# Selected configuration interaction with a rigorous bound on everything left out: 6 electrons in 5 orbitals of silylamine with the three bonds at N each 8° out of plane

Silylamine (H₅NSi, SMILES N[SiH3]), with the three bonds at N each 8° out of plane. Bond lengths in Å: N–Si 1.72; N–H3 1.01. We keep 6 electrons in 5 delocalized RHF/cc-pVDZ orbitals, named by their main parts, and freeze the other 20. Filled in the mean field: 1 = σ(N–H3) + σ(N–Si), 2 = σ(N–H3) − σ(N–Si), 3 = p(N). Empty: 4 = σ*(N–Si), 5 = σ*(N–H3). The exchange integrals (pq|pq) listed below are rounded up, to keep the repulsion positive.

H = Σ h_pq E_pq + ½ Σ (pq|rs) (E_pq E_rs − δ_qr E_ps), where E_pq = a†_p↑ a_q↑ + a†_p↓ a_q↓. It is defined by these rounded integrals, in units of 5 millihartree, with h_pq = h_qp and (pq|rs) = (qp|rs) = (rs|pq). Any others are zero.
h11 = −747, h22 = −650, h33 = −616, h44 = −389, h55 = −477, h13 = −4, h14 = −94, h15 = −51, h23 = 2, h24 = 57, h25 = −87, h34 = 17, h35 = 1, h45 = −28
(11|11) = 137, (11|22) = 117, (11|33) = 113, (11|44) = 86, (11|55) = 116, (22|22) = 116, (22|33) = 105, (22|44) = 81, (22|55) = 109, (33|33) = 121, (33|44) = 78, (33|55) = 99, (44|44) = 78, (44|55) = 71, (55|55) = 126
(12|12) = 27, (13|13) = 17, (14|14) = 14, (15|15) = 15, (23|23) = 6, (24|24) = 10, (25|25) = 23, (34|34) = 5, (35|35) = 5, (45|45) = 8
(11|12) = 4, (11|13) = −1, (11|14) = 24, (11|15) = 12, (11|24) = −13, (11|25) = 14, (11|34) = −3, (11|45) = 10, (22|12) = −1, (22|14) = 16, (22|15) = 5, (22|24) = −12, (22|25) = 16, (22|34) = −3, (22|45) = 4, (33|12) = −3, (33|13) = 4, (33|14) = 20, (33|15) = 12, (33|23) = −1, (33|24) = −12, (33|25) = 22, (33|34) = −4, (33|45) = 3, (44|12) = −11, (44|13) = −2, (44|14) = 10, (44|15) = 7, (44|23) = 1, (44|24) = −2, (44|25) = 10, (44|34) = −1, (44|35) = −2, (44|45) = −3, (55|12) = 18, (55|14) = 14, (55|15) = 1, (55|23) = −1, (55|24) = −16, (55|25) = 6, (55|34) = −3, (55|35) = 2, (55|45) = 14
(12|14) = −3, (12|15) = −1, (12|24) = −2, (12|25) = −8, (12|34) = −1, (12|35) = 3, (12|45) = 10, (13|15) = 1, (13|23) = −3, (13|24) = −1, (13|25) = 3, (13|34) = 4, (13|35) = 4, (13|45) = −1, (14|15) = 7, (14|24) = −7, (14|25) = 10, (14|34) = −2, (14|35) = −1, (14|45) = 2, (15|23) = 1, (15|24) = 2, (15|25) = 12, (15|34) = −1, (15|45) = −1, (23|24) = 1, (23|34) = −1, (23|35) = 2, (23|45) = −1, (24|25) = −3, (24|34) = 2, (24|35) = −1, (24|45) = −3, (25|34) = −2, (25|35) = −2, (25|45) = −6, (34|35) = 1, (34|45) = −1, (35|45) = 1

Proved bounds are rounded outwards, and the gaps between them come from the printed numbers. Means, estimates and other approximate numbers below are rounded one at a time, so a list of them can miss its exact total in the last digit, and one that shows as zero may just be small.

Let E be the lowest energy of 6 electrons with total spin 0. Diagonalizing H among a few configurations gives an upper bound, and second-order perturbation theory estimates what the others add. The aim is to turn that estimate into a lower bound, without using any matrix element between two of the others. Write n1 = E_11, T12 = E_12 + E_21 and so on.

## A cheap bound that depends only on the occupations

Let δn = n − (2, 2, 2, 0, 0), and let X_pq be δn_p for p = q and T_pq for p < q. Let W = ½ Σ (pq|rs) X_pq X_rs, summed over p ≤ q and r ≤ s. Then H − W is a one-electron operator, which is h plus the mean field's Hartree potential, less its Hartree energy and the self-interaction ½ Σ (pr|rq) E_pq:
H − W = −2484 − 118 δn1 − 65 δn2 − 15 δn3 + 43.5 δn4 + 82.5 δn5 − 2.5 T12 + 1.5 T13 + 8.5 T14 + 1.5 T15 + 0.5 T23 − 5 T24 + 7 T25 − 1.5 T34 − 2 T45
Completing the square on each T in W leaves a screened repulsion between the δn alone. Rounded, with its diagonal lowered until an exact Cholesky factorization shows that W − W′ is a sum of squares, it is
W′ = 43 δn1² + 42 δn2² + 41 δn3² + 33 δn4² + 37.5 δn5² + 84 δn1 δn2 + 75 δn1 δn3 + 73 δn1 δn4 + 77 δn1 δn5 + 73 δn2 δn3 + 72 δn2 δn4 + 77 δn2 δn5 + 65 δn3 δn4 + 69 δn3 δn5 + 71 δn4 δn5
Squaring a_p ± a_q and its adjoint shows that ±T_pq is at most n_p + n_q, at most 4 − n_p − n_q, and so at most 2. Bound each T in H − W by the first of these if the mean field puts fewer than two electrons in p and q, by the second if it puts more, and otherwise by 2. Then H ≥ M, where
M = −2531 − 114 δn1 − 62 δn2 − 13 δn3 + 41.5 δn4 + 80.5 δn5 + W′

From here on, write the occupations in a row, and measure energies from that of the mean-field determinant 22200, which is −2412. M is −119 there, so it is a poor bound by itself. But it is positive for most occupations, and only four of the 45 ways to occupy the orbitals with this spin have M ≤ 0:
22200: −119, 22110: −55.5, 22101: −16, 21210: −12.5

## Completing the square on the coupling

Let P project on some chosen occupations, with all their spin couplings, and Q on the rest. Take an energy L below the M of all the rest, and let D = Q (M − L) Q and C = Q H P. Then
H − L = (D + C)† D⁻¹ (D + C) + Q (H − M) Q + [P (H − L) P − C† D⁻¹ C].
The first two terms are nonnegative, so E ≥ L whenever the small matrix in brackets is. That matrix is second-order perturbation theory, with M in its denominators in place of the true energies. In each round below, the matrix in brackets was checked to be positive in exact arithmetic, and the upper bound, which is the lowest eigenvalue of PHP rounded up, was checked too. We stop if the two bounds differ by less than 1 millihartree plus 12% of the upper bound's size. Start with P as the occupations just listed.

## Round 1

P has four states. The upper bound is −0.01, and the highest L that works is −10.86. The lowest eigenvector x of the matrix in brackets has its main weights of about 1.00 on 22200.
For the main occupations outside P, the table shows the length v of the part of Hx that has them, the mean energy H̄ of that part, and how much it lowers the energy of x in perturbation theory and in the bound. The table has up to ten of them, those for which its last column is largest.

| occupations | v | H̄ | M | v²/(H̄ − L) | v²/(M − L) |
| --- | --- | --- | --- | --- | --- |
| 22020 | 5.11 | 205.0 | 26 | 0.12 | 0.71 |
| 22002 | 5.02 | 281.0 | 106 | 0.09 | 0.22 |
| 20220 | 10.32 | 280.0 | 100 | 0.37 | 0.96 |
| 20202 | 22.75 | 354.0 | 176 | 1.42 | 2.77 |
| 11220 | 9.99 | 373.0 | 151 | 0.26 | 0.62 |
| 11211 | 18.63 | 384.7 | 190.5 | 0.88 | 1.72 |
| 11202 | 16.93 | 431.0 | 229 | 0.65 | 1.19 |
| 02220 | 14.11 | 431.0 | 204 | 0.45 | 0.93 |
| 02211 | 9.90 | 429.0 | 244.5 | 0.22 | 0.38 |
| 02202 | 14.99 | 473.0 | 284 | 0.46 | 0.76 |

Summed over everything outside P, with unrounded values, the energy of x is lowered by about 5.16 in perturbation theory and by 10.90 in the bound.
In the table, the difference is largest for 22020, 20220, 20202, 11220, 11211, 11202, 02220 and 02202, so move those into P.

## Round 2

P has 13 states. The upper bound is −4.73, and the highest L that works is −5.96. The lowest eigenvector x of the matrix in brackets has its main weights of about 0.99 on 22200.

| occupations | v | H̄ | M | v²/(H̄ − L) | v²/(M − L) |
| --- | --- | --- | --- | --- | --- |
| 22011 | 1.71 | 220.0 | 66.5 | 0.01 | 0.04 |
| 22002 | 4.11 | 281.0 | 106 | 0.06 | 0.15 |
| 21120 | 3.12 | 235.0 | 53 | 0.04 | 0.17 |
| 21111 | 3.57 | 260.2 | 92.5 | 0.05 | 0.13 |
| 21102 | 2.87 | 310.0 | 131 | 0.03 | 0.06 |
| 20211 | 2.67 | 294.0 | 138.5 | 0.02 | 0.05 |
| 12210 | 1.57 | 208.0 | 39.5 | 0.01 | 0.05 |
| 12120 | 3.30 | 319.0 | 106 | 0.03 | 0.10 |
| 02211 | 9.82 | 429.0 | 244.5 | 0.22 | 0.39 |
| 00222 | 4.25 | 729.0 | 523 | 0.02 | 0.03 |

Summed over everything outside P, with unrounded values, the energy of x is lowered by about 0.54 in perturbation theory and by 1.27 in the bound.
In the table, the difference is largest for 22002, 21120, 21111, 21102, 12210, 12120 and 02211, so move those into P.

## Round 3

P has 21 states. The upper bound is −5.15, and the highest L that works is −5.38. The lowest eigenvector x of the matrix in brackets has its main weights of about 0.99 on 22200.

Summed over everything outside P, with unrounded values, the energy of x is lowered by about 0.11 in perturbation theory and by 0.23 in the bound.
The two bounds are now close, so stop here.

## Result

So −2417.38 ≤ E ≤ −2417.15 is proved for this Hamiltonian. The window is 0.23 wide (about 1.1 millihartree), against the 5.15 by which the upper bound lies below the mean-field determinant. Diagonalizing in floating point gives E ≈ −2417.26, which isn't part of the proof.

# The same method for 6 electrons in 5 orbitals of silylamine with the three bonds at N each 32° out of plane

Silylamine (H₅NSi, SMILES N[SiH3]), with the three bonds at N each 32° out of plane. Bond lengths in Å: N–Si 1.72; N–H3 1.01. We keep 6 electrons in 5 delocalized RHF/cc-pVDZ orbitals, named by their main parts, and freeze the other 20. Filled in the mean field: 1 = σ(N–H3) + σ(N–Si) + sp(N), 2 = σ(N–H3) − σ(N–Si), 3 = σ(N–Si) − sp(N). Empty: 4 = σ*(N–Si), 5 = σ*(N–H3). The exchange integrals (pq|pq) listed below are rounded up, to keep the repulsion positive.

H = Σ h_pq E_pq + ½ Σ (pq|rs) (E_pq E_rs − δ_qr E_ps), where E_pq = a†_p↑ a_q↑ + a†_p↓ a_q↓. It is defined by these rounded integrals, in units of 5 millihartree, with h_pq = h_qp and (pq|rs) = (qp|rs) = (rs|pq). Any others are zero.
h11 = −749, h22 = −645, h33 = −627, h44 = −390, h55 = −485, h12 = 1, h13 = 6, h14 = −84, h15 = −56, h23 = −2, h24 = 54, h25 = −76, h34 = −45, h35 = 2, h45 = −27
(11|11) = 139, (11|22) = 116, (11|33) = 111, (11|44) = 86, (11|55) = 118, (22|22) = 117, (22|33) = 104, (22|44) = 81, (22|55) = 108, (33|33) = 124, (33|44) = 77, (33|55) = 100, (44|44) = 80, (44|55) = 73, (55|55) = 127
(12|12) = 25, (13|13) = 17, (14|14) = 12, (15|15) = 16, (23|23) = 7, (24|24) = 8, (25|25) = 23, (34|34) = 7, (35|35) = 7, (45|45) = 6
(11|12) = 4, (11|13) = 3, (11|14) = 22, (11|15) = 14, (11|24) = −12, (11|25) = 10, (11|34) = 9, (11|35) = −3, (11|45) = 9, (22|12) = −3, (22|14) = 16, (22|15) = 6, (22|23) = 1, (22|24) = −12, (22|25) = 15, (22|34) = 7, (22|35) = 1, (22|45) = 3, (33|12) = −3, (33|13) = −10, (33|14) = 15, (33|15) = 13, (33|23) = 2, (33|24) = −11, (33|25) = 21, (33|34) = 12, (33|45) = 2, (44|12) = −9, (44|13) = 6, (44|14) = 10, (44|15) = 8, (44|23) = −3, (44|24) = −3, (44|25) = 9, (44|34) = 1, (44|35) = 4, (44|45) = −1, (55|12) = 17, (55|13) = 1, (55|14) = 13, (55|15) = 1, (55|23) = 2, (55|24) = −13, (55|25) = 2, (55|34) = 8, (55|35) = −7, (55|45) = 11
(12|14) = −3, (12|15) = −2, (12|25) = −9, (12|34) = 2, (12|35) = −8, (12|45) = 7, (13|15) = −2, (13|23) = −3, (13|24) = 2, (13|25) = −7, (13|34) = −2, (13|35) = 3, (13|45) = 2, (14|15) = 7, (14|23) = 1, (14|24) = −6, (14|25) = 8, (14|34) = 5, (14|35) = 2, (14|45) = 3, (15|23) = −4, (15|25) = 12, (15|34) = 4, (23|24) = −1, (23|25) = 1, (23|35) = 2, (23|45) = 1, (24|25) = −4, (24|34) = −4, (24|35) = 1, (24|45) = −1, (25|34) = 5, (25|35) = 4, (25|45) = −4, (34|35) = −1, (34|45) = 2, (35|45) = −2

Let E be the lowest energy of 6 electrons with total spin 0.

## A cheap bound that depends only on the occupations

Let δn = n − (2, 2, 2, 0, 0), and let X_pq be δn_p for p = q and T_pq for p < q. Let W = ½ Σ (pq|rs) X_pq X_rs, summed over p ≤ q and r ≤ s. Then H − W is a one-electron operator, which is h plus the mean field's Hartree potential, less its Hartree energy and the self-interaction ½ Σ (pr|rq) E_pq:
H − W = −2509 − 121.5 δn1 − 61 δn2 − 30 δn3 + 41.5 δn4 + 77.5 δn5 − 5 T12 − 7 T13 + 7 T14 + 4 T15 + 2.5 T23 − 5 T24 + 8 T25 + 6 T34 + T35 − 5 T45
Completing the square on each T in W leaves a screened repulsion between the δn alone. Rounded, with its diagonal lowered until an exact Cholesky factorization shows that W − W′ is a sum of squares, it is
W′ = 43.5 δn1² + 42.5 δn2² + 45 δn3² + 31 δn4² + 41.5 δn5² + 84 δn1 δn2 + 85 δn1 δn3 + 67 δn1 δn4 + 82 δn1 δn5 + 81 δn2 δn3 + 65 δn2 δn4 + 81 δn2 δn5 + 69 δn3 δn4 + 81 δn3 δn5 + 68 δn4 δn5
Squaring a_p ± a_q and its adjoint shows that ±T_pq is at most n_p + n_q, at most 4 − n_p − n_q, and so at most 2. Bound each T in H − W by the first of these if the mean field puts fewer than two electrons in p and q, by the second if it puts more, and otherwise by 2. Then H ≥ M, where
M = −2571 − 109.5 δn1 − 53.5 δn2 − 20.5 δn3 + 36.5 δn4 + 72.5 δn5 + W′

From here on, write the occupations in a row, and measure energies from that of the mean-field determinant 22200, which is −2436. M is −135 there, so it is a poor bound by itself. But it is positive for most occupations, and only five of the 45 ways to occupy the orbitals with this spin have M ≤ 0:
22200: −135, 22110: −71, 22101: −36.5, 21210: −36.5, 21201: −6

## Completing the square on the coupling

In each round below, the matrix in brackets was checked to be positive in exact arithmetic, and the upper bound, which is the lowest eigenvalue of PHP rounded up, was checked too. Start with P as the occupations just listed.

## Round 1

P has five states. The upper bound is −0.04, and the highest L that works is −16.49. The lowest eigenvector x of the matrix in brackets has its main weights of about 1.00 on 22200.

| occupations | v | H̄ | M | v²/(H̄ − L) | v²/(M − L) |
| --- | --- | --- | --- | --- | --- |
| 22020 | 7.93 | 246.0 | 7 | 0.24 | 2.68 |
| 22002 | 7.09 | 301.0 | 73 | 0.16 | 0.56 |
| 21120 | 6.22 | 249.0 | 36.5 | 0.15 | 0.73 |
| 21111 | 9.91 | 279.0 | 61 | 0.33 | 1.27 |
| 20220 | 8.20 | 271.0 | 79 | 0.23 | 0.70 |
| 20202 | 23.04 | 340.0 | 129 | 1.49 | 3.65 |
| 11211 | 15.93 | 372.4 | 152.5 | 0.65 | 1.50 |
| 11202 | 16.94 | 415.0 | 183 | 0.67 | 1.44 |
| 02220 | 12.08 | 437.0 | 187 | 0.32 | 0.72 |
| 02202 | 15.95 | 464.0 | 241 | 0.53 | 0.99 |

Summed over everything outside P, with unrounded values, the energy of x is lowered by about 5.74 in perturbation theory and by 16.89 in the bound.
In the table, the difference is largest for 22020, 21120, 21111, 20202, 11211 and 11202, so move those into P.

## Round 2

P has 13 states. The upper bound is −3.63, and the highest L that works is −9.08. The lowest eigenvector x of the matrix in brackets has its main weights of about 0.99 on 22200.

| occupations | v | H̄ | M | v²/(H̄ − L) | v²/(M − L) |
| --- | --- | --- | --- | --- | --- |
| 22002 | 6.63 | 301.0 | 73 | 0.14 | 0.54 |
| 21102 | 5.62 | 311.0 | 94.5 | 0.10 | 0.30 |
| 20220 | 8.17 | 271.0 | 79 | 0.24 | 0.76 |
| 12210 | 2.58 | 207.0 | 18.5 | 0.03 | 0.24 |
| 12120 | 7.41 | 338.0 | 93.5 | 0.16 | 0.54 |
| 12111 | 6.29 | 336.0 | 119 | 0.11 | 0.31 |
| 11220 | 8.10 | 367.0 | 131 | 0.17 | 0.47 |
| 02220 | 11.52 | 437.0 | 187 | 0.30 | 0.68 |
| 02211 | 9.71 | 426.0 | 209.5 | 0.22 | 0.43 |
| 02202 | 15.95 | 464.0 | 241 | 0.54 | 1.02 |

Summed over everything outside P, with unrounded values, the energy of x is lowered by about 2.11 in perturbation theory and by 5.58 in the bound.
In the table, the difference is largest for 22002, 21102, 20220, 12210, 12120, 12111, 11220, 02220, 02211 and 02202, so move those into P.

## Round 3

P has 24 states. The upper bound is −5.60, and the highest L that works is −6.02. The lowest eigenvector x of the matrix in brackets has its main weights of about 0.98 on 22200.

Summed over everything outside P, with unrounded values, the energy of x is lowered by about 0.15 in perturbation theory and by 0.44 in the bound.
The two bounds are now close, so stop here.

## Result

So −2442.02 ≤ E ≤ −2441.60 is proved for this Hamiltonian. The window is 0.42 wide (about 2.1 millihartree), against the 5.6 by which the upper bound lies below the mean-field determinant. Diagonalizing in floating point gives E ≈ −2441.74, which isn't part of the proof.

# The same method for 6 electrons in 5 orbitals of silylamine with the three bonds at N each 40° out of plane

Silylamine (H₅NSi, SMILES N[SiH3]), with the three bonds at N each 40° out of plane. Bond lengths in Å: N–Si 1.72; N–H3 1.01. We keep 6 electrons in 5 delocalized RHF/cc-pVDZ orbitals, named by their main parts, and freeze the other 20. Filled in the mean field: 1 = σ(N–H3) + σ(N–Si) + sp(N), 2 = σ(N–H3) − σ(N–Si) − sp(N), 3 = σ(N–Si) − sp(N). Empty: 4 = σ*(N–Si), 5 = σ*(N–H3). The exchange integrals (pq|pq) listed below are rounded up, to keep the repulsion positive.

H = Σ h_pq E_pq + ½ Σ (pq|rs) (E_pq E_rs − δ_qr E_ps), where E_pq = a†_p↑ a_q↑ + a†_p↓ a_q↓. It is defined by these rounded integrals, in units of 5 millihartree, with h_pq = h_qp and (pq|rs) = (qp|rs) = (rs|pq). Any others are zero.
h11 = −750, h22 = −644, h33 = −631, h44 = −390, h55 = −487, h12 = 3, h13 = 6, h14 = −79, h15 = −57, h23 = −2, h24 = 43, h25 = −69, h34 = −56, h35 = 13, h45 = −33
(11|11) = 140, (11|22) = 115, (11|33) = 110, (11|44) = 85, (11|55) = 118, (22|22) = 118, (22|33) = 105, (22|44) = 80, (22|55) = 108, (33|33) = 123, (33|44) = 77, (33|55) = 100, (44|44) = 80, (44|55) = 73, (55|55) = 127
(12|12) = 23, (13|13) = 16, (14|14) = 11, (15|15) = 17, (23|23) = 8, (24|24) = 6, (25|25) = 23, (34|34) = 9, (35|35) = 7, (45|45) = 5
(11|12) = 5, (11|13) = 2, (11|14) = 21, (11|15) = 14, (11|23) = −1, (11|24) = −10, (11|25) = 8, (11|34) = 11, (11|35) = −5, (11|45) = 10, (22|12) = −4, (22|14) = 15, (22|15) = 5, (22|23) = 1, (22|24) = −10, (22|25) = 15, (22|34) = 10, (22|35) = −1, (22|45) = 4, (33|12) = −4, (33|13) = −9, (33|14) = 13, (33|15) = 14, (33|23) = 3, (33|24) = −8, (33|25) = 19, (33|34) = 15, (33|35) = −4, (33|45) = 3, (44|12) = −7, (44|13) = 7, (44|14) = 9, (44|15) = 8, (44|23) = −3, (44|24) = −3, (44|25) = 8, (44|34) = 1, (44|35) = 2, (44|45) = −1, (55|12) = 16, (55|13) = −1, (55|14) = 12, (55|15) = 1, (55|23) = 1, (55|24) = −10, (55|25) = −1, (55|34) = 10, (55|35) = −8, (55|45) = 11
(12|13) = −1, (12|14) = −3, (12|15) = −3, (12|23) = −1, (12|24) = 2, (12|25) = −11, (12|34) = 1, (12|35) = −7, (12|45) = 6, (13|14) = 1, (13|15) = −3, (13|23) = −4, (13|24) = 1, (13|25) = −7, (13|34) = −4, (13|35) = 5, (13|45) = 1, (14|15) = 7, (14|24) = −5, (14|25) = 7, (14|34) = 6, (14|35) = 1, (14|45) = 3, (15|23) = −3, (15|24) = 1, (15|25) = 12, (15|34) = 4, (15|35) = −1, (23|24) = −1, (23|25) = 2, (23|34) = 1, (23|35) = 2, (23|45) = 1, (24|25) = −2, (24|34) = −4, (24|35) = 1, (24|45) = −1, (25|34) = 6, (25|35) = 2, (25|45) = −3, (34|35) = −2, (34|45) = 2, (35|45) = −1

Let E be the lowest energy of 6 electrons with total spin 0.

## A cheap bound that depends only on the occupations

Let δn = n − (2, 2, 2, 0, 0), and let X_pq be δn_p for p = q and T_pq for p < q. Let W = ½ Σ (pq|rs) X_pq X_rs, summed over p ≤ q and r ≤ s. Then H − W is a one-electron operator, which is h plus the mean field's Hartree potential, less its Hartree energy and the self-interaction ½ Σ (pr|rq) E_pq:
H − W = −2516 − 123.5 δn1 − 57 δn2 − 36.5 δn3 + 38.5 δn4 + 75.5 δn5 − 5 T12 − 6.5 T13 + 5 T14 + 3 T15 + 3.5 T23 − 4 T24 + 9 T25 + 8.5 T34 − 1.5 T35 − 5.5 T45
Completing the square on each T in W leaves a screened repulsion between the δn alone. Rounded, with its diagonal lowered until an exact Cholesky factorization shows that W − W′ is a sum of squares, it is
W′ = 43 δn1² + 42 δn2² + 43.5 δn3² + 31 δn4² + 42 δn5² + 83 δn1 δn2 + 83 δn1 δn3 + 67 δn1 δn4 + 80 δn1 δn5 + 82 δn2 δn3 + 66 δn2 δn4 + 83 δn2 δn5 + 70 δn3 δn4 + 80 δn3 δn5 + 69 δn4 δn5
Squaring a_p ± a_q and its adjoint shows that ±T_pq is at most n_p + n_q, at most 4 − n_p − n_q, and so at most 2. Bound each T in H − W by the first of these if the mean field puts fewer than two electrons in p and q, by the second if it puts more, and otherwise by 2. Then H ≥ M, where
M = −2578 − 112 δn1 − 48.5 δn2 − 26.5 δn3 + 33 δn4 + 70 δn5 + W′

From here on, write the occupations in a row, and measure energies from that of the mean-field determinant 22200, which is −2443. M is −135 there, so it is a poor bound by itself. But it is positive for most occupations, and only five of the 45 ways to occupy the orbitals with this spin have M ≤ 0:
22200: −135, 22110: −71, 22101: −33, 21210: −46.5, 21201: −15.5

## Completing the square on the coupling

In each round below, the matrix in brackets was checked to be positive in exact arithmetic, and the upper bound, which is the lowest eigenvalue of PHP rounded up, was checked too. Start with P as the occupations just listed.

## Round 1

P has five states. The upper bound is −0.09, and the highest L that works is −19.27. The lowest eigenvector x of the matrix in brackets has its main weights of about 0.99 on 22200.

| occupations | v | H̄ | M | v²/(H̄ − L) | v²/(M − L) |
| --- | --- | --- | --- | --- | --- |
| 22020 | 10.88 | 253.0 | 2 | 0.43 | 5.57 |
| 22002 | 6.98 | 304.0 | 80 | 0.15 | 0.49 |
| 21120 | 6.16 | 249.0 | 25.5 | 0.14 | 0.85 |
| 21111 | 12.23 | 280.9 | 53.5 | 0.50 | 2.06 |
| 20202 | 23.19 | 329.0 | 106 | 1.54 | 4.29 |
| 12120 | 8.47 | 339.0 | 89 | 0.20 | 0.66 |
| 11211 | 12.68 | 365.3 | 142.5 | 0.42 | 0.99 |
| 11202 | 16.90 | 405.0 | 175.5 | 0.67 | 1.47 |
| 02220 | 11.18 | 436.0 | 183 | 0.27 | 0.62 |
| 02202 | 16.89 | 463.0 | 249 | 0.59 | 1.06 |

Summed over everything outside P, with unrounded values, the energy of x is lowered by about 5.73 in perturbation theory and by 20.27 in the bound.
In the table, the difference is largest for 22020, 21111 and 20202, so move those into P.

## Round 2

P has nine states. The upper bound is −2.41, and the highest L that works is −11.14. The lowest eigenvector x of the matrix in brackets has its main weights of about 0.99 on 22200.

| occupations | v | H̄ | M | v²/(H̄ − L) | v²/(M − L) |
| --- | --- | --- | --- | --- | --- |
| 22002 | 6.13 | 304.0 | 80 | 0.12 | 0.41 |
| 21120 | 5.96 | 249.0 | 25.5 | 0.14 | 0.97 |
| 20220 | 5.75 | 260.0 | 56 | 0.12 | 0.49 |
| 12120 | 9.22 | 339.0 | 89 | 0.24 | 0.85 |
| 11220 | 7.17 | 357.0 | 117.5 | 0.14 | 0.40 |
| 11211 | 13.15 | 365.5 | 142.5 | 0.46 | 1.13 |
| 11202 | 19.26 | 405.0 | 175.5 | 0.89 | 1.99 |
| 02220 | 10.59 | 436.0 | 183 | 0.25 | 0.58 |
| 02211 | 9.88 | 424.0 | 212 | 0.22 | 0.44 |
| 02202 | 15.39 | 463.0 | 249 | 0.50 | 0.91 |

Summed over everything outside P, with unrounded values, the energy of x is lowered by about 3.33 in perturbation theory and by 8.92 in the bound.
In the table, the difference is largest for 22002, 21120, 20220, 12120, 11220, 11211, 11202, 02220 and 02202, so move those into P.

## Round 3

P has 19 states. The upper bound is −5.27, and the highest L that works is −6.44. The lowest eigenvector x of the matrix in brackets has its main weights of about 0.98 on 22200.

| occupations | v | H̄ | M | v²/(H̄ − L) | v²/(M − L) |
| --- | --- | --- | --- | --- | --- |
| 22011 | 2.74 | 253.0 | 37 | 0.03 | 0.17 |
| 21102 | 2.60 | 309.0 | 89.5 | 0.02 | 0.07 |
| 20211 | 0.99 | 269.0 | 77 | 0.00 | 0.01 |
| 20022 | 2.02 | 574.0 | 263 | 0.01 | 0.02 |
| 12201 | 0.84 | 233.0 | 52 | 0.00 | 0.01 |
| 12111 | 6.60 | 340.3 | 121 | 0.13 | 0.34 |
| 12102 | 1.48 | 378.0 | 161 | 0.01 | 0.01 |
| 10122 | 2.25 | 639.0 | 352 | 0.01 | 0.01 |
| 02211 | 10.22 | 424.0 | 212 | 0.24 | 0.48 |
| 00222 | 3.00 | 715.0 | 448 | 0.01 | 0.02 |

Summed over everything outside P, with unrounded values, the energy of x is lowered by about 0.47 in perturbation theory and by 1.18 in the bound.
In the table, the difference is largest for 22011, 21102, 12111 and 02211, so move those into P.

## Round 4

P has 24 states. The upper bound is −5.67, and the highest L that works is −5.82. The lowest eigenvector x of the matrix in brackets has its main weights of about 0.98 on 22200.

Summed over everything outside P, with unrounded values, the energy of x is lowered by about 0.06 in perturbation theory and by 0.14 in the bound.
The two bounds are now close, so stop here.

## Result

So −2448.82 ≤ E ≤ −2448.67 is proved for this Hamiltonian. The window is 0.15 wide (about 0.75 millihartree), against the 5.67 by which the upper bound lies below the mean-field determinant. Diagonalizing in floating point gives E ≈ −2448.74, which isn't part of the proof.